Bounds on the spread of a π₅ hole in 1,4-dinitrobenzene

1,4-Dinitrobenzene, C₆H₄N₂O₄, has the SMILES O=[N+]([O-])c1ccc([N+](=O)[O-])cc1, whose order numbers its heavy atoms. It is held planar, with these (y, z) in Å and their images under y → −y and z → −z: O1 (1.09, 3.41), N2 (0, 2.84), C4 (0, 1.37), C5 (1.22, 0.70). Hydrogens lie on the outer bisectors, with C–H = 1.09 Å. Ĥ is the Coulomb Hamiltonian of 8 of its 14 valence π electrons (78 electrons in all are frozen) in 9 orbitals: π₄² π₅² π₆² π₇² of Hartree–Fock (RHF) in 6-31G, and the 5 virtual π combinations closest to the STO-3G space. Its rounded integrals define a finite-basis problem, not the continuum one. Energies are in eV, with totals counted from E(RHF) = −637.317 Eh. The Fock levels are π₄ −12.71, π₅ −12.70, π₆ −11.66 (32% each on C4 and C7), π₇ −11.01, π₈ 0.91 (12% each on N2 and N8), π₉ 2.57 (21% each on N2 and N8), π₁₀ 4.30, π₁₁ 5.49 (22% each on C4 and C7) and π₁₂ 10.52. Percentages are uncertified weights of orbitals on atoms and, below, of vectors in excitations i → a of the RHF determinant (only the largest are listed).

ψ is the lowest of 1368 ¹Ag states (in D₂h). An electron is suddenly removed from π₅. Bound the probability F(t) that the ion is left less than t above ψ, from k Lanczos steps on the normalized hole state. Their diagonal and off-diagonal elements a_k and b_k are fixed by its first 2k energy moments (ψ comes from an untimed, verified diagonalization). Bounds are rounded outwards. Widths are taken from the printed bounds; other table entries, intermediate steps and diagnostics use unrounded values.

The π₅ spin orbital has occupation 0.9441, and its hole spreads over 1512 ²Au states with mean a₁ = 13.799, against Koopmans' 12.70. The variance, b₁² = 2.293², is 48% π₄ π₆ → π₈, 24% π₅ π₆ → π₉ and 9.8% π₄ π₇ → π₁₀. By Cantelli, F(10) ≤ 2.293²/(2.293² + 3.799²) ≈ 0.268 and F(22) ≥ 8.201²/(2.293² + 8.201²) ≈ 0.927.

With a₂ = 18.874 and b₂ = 5.827, the orthonormal polynomials at t = 16 are p₁ = 2.201/2.293 = 0.9599 and p₂ = (−2.874×0.9599 − 2.293)/5.827 = −0.8670. So a line at 16 can hold at most 1/(1 + 0.9599² + 0.8670²) ≈ 0.375. It does so when the Lanczos matrix is extended to 3×3 with the diagonal element 16 − 5.827×0.9599/(−0.8670) ≈ 22.5, which gives the rounded weights 0.6146 at 12.2, 0.3742 at 16 and 0.0112 at 26.9. By the Chebyshev–Markov–Stieltjes inequalities, its weight below t, without and with that line, encloses the true one: F(16) is in [0.614, 0.989]. No gap is needed.

The chain goes on with (a, b) = (27.3, 7.8), (37.1, 8.7), …, and 32 steps take 27 ms. The table bounds F(t), and its last row the most that any cell of a fine partition of the energy axis can hold:
t | k = 1 | k = 2 | k = 4 | k = 8 | k = 16 | k = 32
10 | [0, 0.268] | [0, 0.121] | [0, 0.011] | [0, 0.001] | [0, 0.001] | [0, 0.001]
12 | [0, 0.620] | [0, 0.528] | [0, 0.358] | [0, 0.005] | [0, 0.001] | [0, 0.001]
13 | [0, 0.892] | [0, 0.891] | [0.255, 0.749] | [0.668, 0.674] | [0.672, 0.673] | [0.672, 0.673]
14 | [0.007, 1] | [0.147, 0.964] | [0.540, 0.789] | [0.671, 0.675] | [0.672, 0.673] | [0.672, 0.673]
15 | [0.214, 1] | [0.430, 0.980] | [0.615, 0.859] | [0.672, 0.678] | [0.672, 0.673] | [0.672, 0.673]
16 | [0.479, 1] | [0.614, 0.989] | [0.654, 0.965] | [0.672, 0.733] | [0.672, 0.674] | [0.672, 0.673]
18 | [0.770, 1] | [0.790, 0.999] | [0.876, 0.994] | [0.981, 0.987] | [0.985, 0.986] | [0.985, 0.986]
22 | [0.927, 1] | [0.937, 1] | [0.978, 0.997] | [0.985, 0.991] | [0.985, 0.990] | [0.985, 0.990]
any one line | ≤ 1 | ≤ 0.93 | ≤ 0.72 | ≤ 0.68 | ≤ 0.68 | ≤ 0.68

Diagonalization (uncertified) finds the main lines 0.67 at 12.38 (63% π₅ hole) and 0.31 at 16.35 (31% π₅ π₆ → π₉). By k = 32, at least 32% of the π₅ hole is provably outside its strongest line.

For each hole, the same bounds on F at a window's two ends bound the weight in it:
hole | occupation | a₁ | b₁ | k | heaviest Ritz line | window | weight in it
π₄ | 0.944 | 13.80 | 2.28 | 32 | 0.675 at 12.39 | 10 to 14 | [0.674, 0.675]
π₅ | 0.944 | 13.80 | 2.29 | 32 | 0.673 at 12.38 | 10 to 14 | [0.672, 0.673]
π₆ | 0.974 | 11.95 | 2.30 | 32 | 0.957 at 11.47 | 9 to 13 | [0.957, 0.958]
π₇ | 0.971 | 11.34 | 1.39 | 32 | 0.985 at 11.18 | 9 to 13 | [0.986, 0.987]